Freezing one spin at a time: a lower bound for an acyclic C₁₄H₁₆ dianion in the Hubbard model

The neutral parent is C₁₄H₁₆, with the SMILES [CH2]C(=C)C=CC(=CC([CH2])=C)C(=C)C=C. Its 14 carbons, numbered in that order, have one π orbital each, and the 13 bonds are 1–2–3, 4–5–6–7–8–9, 11–12, 13–14, 2–4, 6–11, 8–10 and 11–13. The Hamiltonian is H = −t Σ hᵢⱼ + U Σ nᵢ↑nᵢ↓, where hᵢⱼ = Σσ (c†ᵢσ cⱼσ + h.c.) hops along a bond. Here t = 1 and U = 3, so energies are in units of t.

We bound E₀, the lowest energy of this finite lattice model with 16 π electrons, from below using only 14×14 matrices.

Bounds are rounded outwards (lower ones down, upper ones up), unless marked “about”. Gaps and percentages come from the printed numbers.

The Hückel levels are ±2.206, ±1.824, ±1.692, ±1.170, ±0.657, ±0.382 and 0 (twice), so 16 free electrons close a shell below a gap of 0.382. Minimizing the one-body part and the interaction separately gives about −9.86. From above, the best determinant found, with Sᶻ = 1, gives −2.941 and a matrix-product state of bond dimension 200 gives E₀ ≤ −4.099, a correlation energy of 1.158.

Every multiplet has a state with eight electrons of each spin. Write H = H↑ + H↓, where H↑ has the up spins' one-body terms and half of the interaction. The down electrons don't move in H↑ (a Falicov–Kimball model), so its minimum is found by freezing them on eight atoms, raising those by 1.5, and filling the lowest eight levels. H↓ has the same minimum. There are 3,003 patterns, in 1,629 symmetry classes, and all were bounded in interval arithmetic in 0.2 s. These are the lowest eight and the highest two. A bond is cut if just one of its ends holds a frozen electron.

frozen on | equivalent patterns | bonds cut | moving electrons there | energy ≥
{2, 4, 5, 6, 8, 11, 12, 13} | 1 | 7 | 2.84 | −2.9247
{2, 5, 6, 7, 8, 11, 13, 14} | 1 | 7 | 2.87 | −2.8872
{2, 5, 6, 7, 8, 11, 12, 13} | 1 | 7 | 2.87 | −2.8840
{2, 4, 5, 6, 7, 8, 11, 14} | 1 | 7 | 2.89 | −2.8676
{2, 4, 5, 6, 7, 8, 12, 13} | 1 | 8 | 2.90 | −2.8519
{2, 4, 5, 6, 8, 11, 12, 14} | 1 | 8 | 2.90 | −2.8518
{2, 4, 5, 6, 8, 11, 13, 14} | 1 | 7 | 2.88 | −2.8353
{1, 2, 4, 6, 8, 11, 12, 13} | 2 | 8 | 2.84 | −2.8280
{1, 3, 4, 7, 9, 10, 12, 14} | 1 | 10 | 3.59 | −1.5290
{1, 3, 7, 9, 10, 12, 13, 14} | 1 | 8 | not unique | −1.5258

With {2, 4, 5, 6, 8, 11, 12, 13} frozen, the filled levels are −1.311, −0.998, −0.747, −0.459, 0 (twice), 0.199 and 0.391, and the next is 1.435. Before rounding, the filled levels add up to the table's first energy, so E₀ ≥ 2×(−2.9247) = −5.8494. That closes 70% of the distance from −9.86 to the upper bound and leaves 151% of the correlation energy.

Nothing yet makes the frozen and the moving electrons share one density, as the two spins do at Sᶻ = 0 in any multiplet. Adding Σ wᵢ(nᵢ↑ − nᵢ↓) to H↑ and subtracting it from H↓ leaves H unchanged, and keeps the halves mirror images. A moving electron now pays wᵢ and a frozen one −wᵢ. The table gives mean densities per spin and atom for the pattern above, each rounded on its own, and tuned values of w, with w₁ = 0.

equivalent atoms | frozen | moving | trial state | w
1, 3 | 0 | 0.87 | 0.54 | 0
2 | 1 | 0.31 | 0.55 | −0.21
4 | 1 | 0.42 | 0.61 | −0.11
5 | 1 | 0.44 | 0.60 | −0.13
6 | 1 | 0.32 | 0.59 | −0.16
7 | 0 | 0.81 | 0.66 | −0.09
8 | 1 | 0.30 | 0.57 | −0.21
9, 10 | 0 | 0.89 | 0.55 | 0
11 | 1 | 0.52 | 0.58 | −0.18
12 | 1 | 0.27 | 0.59 | −0.05
13 | 1 | 0.27 | 0.54 | −0.16
14 | 0 | 0.83 | 0.55 | −0.08

lowest patterns now | bonds cut | filled levels' sum ≥ | Σw over the pattern | energy ≥
{1, 4, 5, 6, 8, 12, 13, 14} | 9 | −3.3405 | −0.9 | −2.4405
{1, 4, 5, 6, 8, 11, 12, 14} | 8 | −3.3602 | −0.92 | −2.4402
{2, 6, 8, 9, 10, 12, 13, 14} | 9 | −3.3097 | −0.87 | −2.4397
{1, 4, 6, 8, 11, 12, 13, 14} | 8 | −3.3891 | −0.95 | −2.4391
{1, 4, 6, 7, 9, 11, 12, 14} | 8 | −3.1090 | −0.67 | −2.4390
{1, 4, 5, 7, 9, 11, 12, 14} | 9 | −3.0789 | −0.64 | −2.4389

So E₀ ≥ 2×(−2.4405) = −4.8810, and the gap shrinks by 55%, to 68% of the correlation energy. For other U and electron numbers N the same steps give:

U | N | a lowest pattern at w = 0 | bonds cut | E₀ ≥ | with tuned w | E₀ ≤ (determinant)
−4 | 16 | {1, 3, 5, 7, 9, 10, 11, 14} | 12 | −40.286 | −40.121 | −37.683
0.5 | 16 | {2, 4, 5, 6, 8, 11, 12, 13} | 7 | −13.927 | −13.600 | −13.492
2 | 16 | {2, 4, 5, 6, 8, 11, 12, 13} | 7 | −8.821 | −7.967 | −6.715
4 | 16 | {2, 4, 5, 6, 8, 11, 12, 13} | 7 | −3.110 | −2.074 | 0.407
8 | 16 | {2, 4, 5, 6, 8, 11, 12, 13} | 7 | 6.588 | 7.700 | 10.757
16 | 16 | {2, 4, 5, 6, 8, 11, 12, 13} | 7 | 23.823 | 24.561 | 27.620
3 | 14 | {1, 3, 4, 6, 8, 12, 13} | 13 | −9.763 | −9.763 | −7.532
3 | 18 | {2, 4, 5, 6, 7, 8, 11, 13, 14} | 5 | −0.952 | 0.465 | 2.138